Cutting a benzenoid C₂₈H₁₄ hydrocarbon of eight rings into fragments: lower bounds in the Hubbard model

The molecule is C₂₈H₁₄, with the SMILES c1ccc2c(c1)c1ccc3ccc4ccc5ccc6ccc2c2c6c5c4c3c12. Its 28 carbons, numbered in that order, have one π orbital each, and the 35 bonds are 1–2–3–4–5–6, 7–8–…–28, 1–6, 4–22, 5–7, 7–28, 10–27, 13–26, 16–25, 19–24 and 23–28. The Hamiltonian is H = −t Σ hᵢⱼ + U Σ nᵢ↑nᵢ↓, where hᵢⱼ = Σσ (c†ᵢσ cⱼσ + h.c.) hops along a bond. Here t = 1 and U = 3, so energies are in units of t.

We bound E₀, the lowest energy of this finite lattice model with 28 π electrons, using interacting pieces of at most six atoms.

Bounds are rounded outwards (lower ones down, upper ones up), unless marked “about”. Gaps and percentages come from the printed numbers.

From above, the best determinant found, which breaks spin symmetry with |n↑ − n↓| up to 0.59, gives −20.162 and a matrix-product state of bond dimension 300 gives E₀ ≤ −23.064, with a hopping energy of −36.1. For a lower bound, put xᵢ = nᵢ − 1 and qᵢ = xᵢ²/2. Since Σxᵢ = 0, the on-site terms equal 3Σqᵢ. If H is cut into pieces, E₀ is at least the sum of their lowest eigenvalues, each taken over all electron numbers N and spins S (Anderson's bound).

Start with the hexagons. Each term is shared equally among those of the eight pieces that contain it. Like pieces share a row.

piece | how many | N, S | energy ≥
−(h₁₂ + h₁₆ + h₂₃ + h₃₄ + h₅₆) − (1/2)h₄₅ + 3(q₁ + q₂ + q₃ + q₆) + (3/2)(q₄ + q₅) | 1 | 6, 0 | −4.374
−(1/2)(h₄₅ + h₇,₂₈ + h₂₂,₂₃ + h₂₃,₂₈) − (h₄,₂₂ + h₅₇) + (3/2)(q₄ + q₅ + q₇ + q₂₂) + q₂₃ + q₂₈ | 1 | 6, 0 | −3.878
−(h₇₈ + h₈₉ + h₉,₁₀) − (1/2)(h₇,₂₈ + h₁₀,₂₇ + h₂₇,₂₈) + (3/2)(q₇ + q₁₀) + 3(q₈ + q₉) + q₂₇ + q₂₈ | 5 | 6, 0 | −3.784
−(1/2)(h₂₃,₂₄ + h₂₃,₂₈ + h₂₄,₂₅ + h₂₅,₂₆ + h₂₆,₂₇ + h₂₇,₂₈) + q₂₃ + q₂₄ + q₂₅ + q₂₆ + q₂₇ + q₂₈ | 1 | 6, 0 | −2.705

So E₀ ≥ −4.374 − 3.878 − 5×3.784 − 2.705 = −29.877. The pieces' ground states disagree: ⟨h₂₃,₂₈⟩ is 1.26 in {23, 24, 25, 26, 27, 28} but 1.60 in {4, 5, 7, 22, 23, 28} (the symmetry-averaged trial state has 0.89), and ⟨q₄⟩ is 0.161 in {1, 2, 3, 4, 5, 6} but 0.178 in {4, 5, 7, 22, 23, 28} (the trial state has 0.166). Moving a little of a term to the piece where it contributes the higher energy raises the sum.

The next table tunes the shares, then adds a free-electron piece that spans the whole graph (its minimum is −Σ|one-electron levels|), and then lets overlapping pieces trade terms Sᵢ·Sⱼ, xᵢxⱼ and longer hops that cancel in the sum.

pieces | how many | atoms in each | equal | tuned | free piece | trades | gap/hopping energy | seconds
bonds | 35 | 2 | −52.16 | −52.09 | −35.70 | −35.70 | 35% | 4.4
stars (an atom and its neighbours) | 28 | 3–4 | −30.87 | −27.58 | −27.58 | −27.53 | 12% | 5.7
connected triples | 56 | 3 | −35.12 | −32.80 | −30.37 | −30.33 | 20% | 16
hexagons | 8 | 6 | −29.88 | −29.49 | −28.25 | −28.10 | 14% | 17
connected sets of four | 106 | 4 | −35.03 | −27.29 | −27.29 | −26.41 | 9.3% | 89
bonds with all their neighbours | 35 | 4–6 | −30.61 | −26.84 | −26.84 | −25.32 | 6.2% | 88

For the bonds with all their neighbours, the three steps remove 50%, 0% and 20% of the equal shares' gap. The stars end above the hexagons, although the latter have up to six atoms. Without the free piece, the tuned bonds do worse than simply dropping U, which gives about −40.37.

Here is a whole certificate on the stars, with the shares from the column “tuned” rounded. Copies are images under the twofold symmetry of H. A piece's slack is its mean in the symmetry-averaged trial state less its bound.

piece | copies | N, S | energy ≥ | slack
−0.5h₁₂ − 0.6h₂₃ − 0.2q₁ + 2.9q₂ + 0.6q₃ | 2 | 2, 0 or 4, 0 | −0.942 | 0.128
−0.4h₁₆ − 0.3h₅₆ + 0.3q₁ − 0.1q₅ + 2.1q₆ | 2 | 2, 0 or 4, 0 | −0.581 | 0.103
−0.7h₃₄ − 0.5(h₄₅ + h₄,₂₂) + 0.3q₃ + 3.1q₄ | 2 | tie, 3 to 5 electrons | −1.315 | 0.210
−0.5(h₄,₂₂ + h₂₂,₂₃) − 0.6h₂₁,₂₂ + 0.1q₂₁ + 3.1q₂₂ | 2 | tie, 3 to 5 electrons | −1.221 | 0.203
−0.4h₇₈ − 0.5h₈₉ − 0.1q₇ + 2.4q₈ + 0.6q₉ | 2 | 3, 1/2 | −0.739 | 0.113
−0.5(h₇,₂₈ + h₂₃,₂₈ + h₂₇,₂₈) + 3q₂₈ | 2 | tie, 2 to 6 electrons | −1.138 | 0.208
−0.5h₈₉ − 0.4h₉,₁₀ + 0.5q₈ + 2.3q₉ − 0.1q₁₀ | 2 | 3, 1/2 | −0.766 | 0.133
−0.6(h₉,₁₀ + h₁₀,₁₁) − 0.5h₁₀,₂₇ + 0.1(q₉ + q₁₁) + 3.2q₁₀ | 2 | 4, 1 | −1.300 | 0.232
−0.4h₁₀,₁₁ − 0.5h₁₁,₁₂ − 0.1q₁₀ + 2.3q₁₁ + 0.6q₁₂ | 2 | 3, 1/2 | −0.752 | 0.125
−0.5(h₁₀,₂₇ + h₂₆,₂₇ + h₂₇,₂₈) + 3q₂₇ | 2 | tie, 2 to 6 electrons | −1.138 | 0.221
−0.5h₁₁,₁₂ − 0.4h₁₂,₁₃ + 0.6q₁₁ + 2.3q₁₂ − 0.1q₁₃ | 2 | 3, 1/2 | −0.752 | 0.103
−0.6(h₁₂,₁₃ + h₁₃,₁₄) − 0.5h₁₃,₂₆ + 0.1(q₁₂ + q₁₄) + 3.2q₁₃ | 2 | 4, 1 | −1.300 | 0.206
−0.4h₁₃,₁₄ − 0.5h₁₄,₁₅ − 0.1q₁₃ + 2.3q₁₄ + 0.6q₁₅ | 2 | 3, 1/2 | −0.752 | 0.110
−0.5(h₁₃,₂₆ + h₂₅,₂₆ + h₂₆,₂₇) + 3q₂₆ | 2 | tie, 2 to 6 electrons | −1.138 | 0.207

So E₀ ≥ −2×0.942 − 2×0.581 − 2×1.315 − 2×1.221 − 2×0.739 − 2×1.138 − 2×0.766 − 2×1.300 − 2×0.752 − 2×1.138 − 2×0.752 − 2×1.300 − 2×0.752 − 2×1.138 = −27.668. The slacks of all copies add up to 4.604, which is this certificate's gap, and 10% of that lies in the piece on {9, 10, 11, 27} and its image. The best entry in the table of all the cuts gives −25.32 ≤ E₀ ≤ −23.064.